A parabolic quantum dot with Dresselhaus coupling in a magnetic field

An electron in the continuum plane has H = ½π² + 2r² + 0.75(σ_xπ_x − σ_yπ_y) + σ_z, with π = p + 1.5(−y, x) for a field B = 3, Pauli matrices σ and ħ = m = e = 1. Enclose E, the lowest level with J = L_z − σ_z/2 = −1/2.

Bounds, including intermediate ones, are rounded outwards (lower ones down, upper ones up). Relative gaps and percentages come from the printed numbers.

The Fock–Darwin frequencies are Ω = √(4 + 2.25) = 2.5 and Ω ± B/2 = 4 and 1. With n₊ and n₋ circular quanta, L_z = n₊ − n₋ and the energy is 2.5 + 4n₊ + n₋ + σ_z. The coupling raises n₊ while turning ↓ to ↑, with the squared element (0.75·4)²(n₊ + 1)/2.5 = 3.6(n₊ + 1), and raises n₋ while turning ↑ to ↓, with 0.225(n₋ + 1). The sector is a chain with energies aᵢ and bonds bᵢ from i to i + 1:
i | n₊, n₋, spin | aᵢ | bᵢ²
0 | 0, 0, ↑ | 3.5 | 0.225
1 | 0, 1, ↓ | 2.5 | 3.6
2 | 1, 1, ↑ | 8.5 | 0.45
3 | 1, 2, ↓ | 7.5 | 7.2
4 | 2, 2, ↑ | 13.5 | 0.675
5 | 2, 3, ↓ | 12.5 | 10.8
6 | 3, 3, ↑ | 18.5 | 0.9
7 | 3, 4, ↓ | 17.5 | 14.4

Read as a gauge field, the coupling costs 0.5625, and the diamagnetic inequality gives H ≥ 2 − 0.5625 − 1 = 0.4375. Completing a square on each mode instead leaves 2.5 − 1 − 0.9 for ↓ and 2.5 + 1 − 0.225 for ↑, so H ≥ 0.6.

Cutting the chain gives upper bounds. For lower bounds, Cauchy–Schwarz trades each bond b of the tail for shifts −w and −b²/w of its two sites. If the tail then stays above ε, there are at most as many levels below ε as negative pivots dᵢ = aᵢ − ε − bᵢ²/dᵢ₊₁.

Keep 3 sites, with w alternating between 0.091 and 0.72 from b₂ on. Site 3 becomes 7.5 − 0.72 − 0.45/0.091 ≥ 1.8349, and site 4 becomes 13.5 − 0.091 − 7.2/0.72 ≥ 3.4090. Every two sites these rise by 2.5 and 0. At ε = 1.8197:
  d₂ = 6.6803 − 0.091 ≈ 6.5893
  d₁ = 0.6803 − 3.6/6.5893 ≈ 0.1339597
  d₀ = 1.6803 − 0.225/0.1339597 ≈ 0.00069
With no negative pivots, E ≥ 1.8197. The plain cut at ε = 1.8262 has
  d₂ = 6.6738
  d₁ = 0.6738 − 3.6/6.6738 ≈ 0.134377
  d₀ = 1.6738 − 0.225/0.134377 ≈ −0.00059
With one negative pivot, E ≤ 1.8262.

Keep 6 sites, with w alternating between 0.72 and 0.061 from b₅ on. Site 6 becomes 18.5 − 0.061 − 10.8/0.72 ≥ 3.43900000, and site 7 becomes 17.5 − 0.72 − 0.9/0.061 ≥ 2.02590163. Every two sites these rise by 0 and 1.3. At ε = 1.81989484:
  d₅ = 10.68010516 − 0.72 ≈ 9.96011
  d₄ = 11.68010516 − 0.675/9.96011 ≈ 11.6123348
  d₃ = 5.68010516 − 7.2/11.6123348 ≈ 5.06007481
  d₂ = 6.68010516 − 0.45/5.06007481 ≈ 6.5911736685
  d₁ = 0.68010516 − 3.6/6.5911736685 ≈ 0.133920188846
  d₀ = 1.68010516 − 0.225/0.133920188846 ≈ 0.0000000023
With no negative pivots, E ≥ 1.81989484. The plain cut at ε = 1.81989515 has
  d₅ = 10.68010485
  d₄ = 11.68010485 − 0.675/10.6801 ≈ 11.6169032
  d₃ = 5.68010485 − 7.2/11.6169032 ≈ 5.06031833
  d₂ = 6.68010485 − 0.45/5.06031833 ≈ 6.591177638
  d₁ = 0.68010485 − 3.6/6.591177638 ≈ 0.1339202078
  d₀ = 1.68010485 − 0.225/0.1339202078 ≈ −0.000000070
With one negative pivot, E ≤ 1.81989515.

In exact arithmetic, with gaps relative to the oscillator energy 2.5:
sites | first w | lower | upper | relative gap | seconds
1 | 1.9 | 1.5 | 3.6 | 0.84 | 0.02
2 | 0.72 | 1.65 | 2.32 | 0.27 | 0.04
3 | 0.091 | 1.8197 | 1.8262 | 0.0026 | 0.04
4 | 0.72 | 1.81976 | 1.82059 | 3.3e-4 | 0.04
5 | 0.068 | 1.8198948 | 1.8198994 | 1.8e-6 | 0.05
6 | 0.72 | 1.81989484 | 1.81989515 | 1.2e-7 | 0.04
8 | 0.72 | 1.81989487182 | 1.81989487188 | 2.4e-11 | 0.05

The eigenstate's weights on sites 0 to 5 are about 0.06847, 0.85903, 0.07118, 0.00125, 6.7e-5 and 4.5e-7 (uncertified). They give ⟨σ_z⟩ ≈ −0.721. Second-order perturbation theory from site 1 gives 2.5 − 0.225/1 − 3.6/6 ≈ 1.675, which is below the best lower bound by 5.8% of 2.5.

The lowest level at six values of J:
J | without the coupling | lower | upper
3/2 | 5.5 | 4.46946 | 4.46947
1/2 | 1.5 | 0.94679 | 0.94680
−1/2 | 2.5 | 1.81989 | 1.81990
−3/2 | 3.5 | 2.70838 | 2.70839
−5/2 | 4.5 | 3.60772 | 3.60773
−7/2 | 5.5 | 4.51522 | 4.51523
Of these, J = 1/2 is the lowest. Any other J has n₊ ≥ 2 or n₋ ≥ 4, so its quanta carry at least 4. Completing squares with a share 0.45 of that energy absorbs the coupling, and leaves at least 2.5 + 0.55·4 + min(−1 − 0.9/0.45, 1 − 0.225/0.45) ≥ 1.700, so J = 1/2 is the ground state.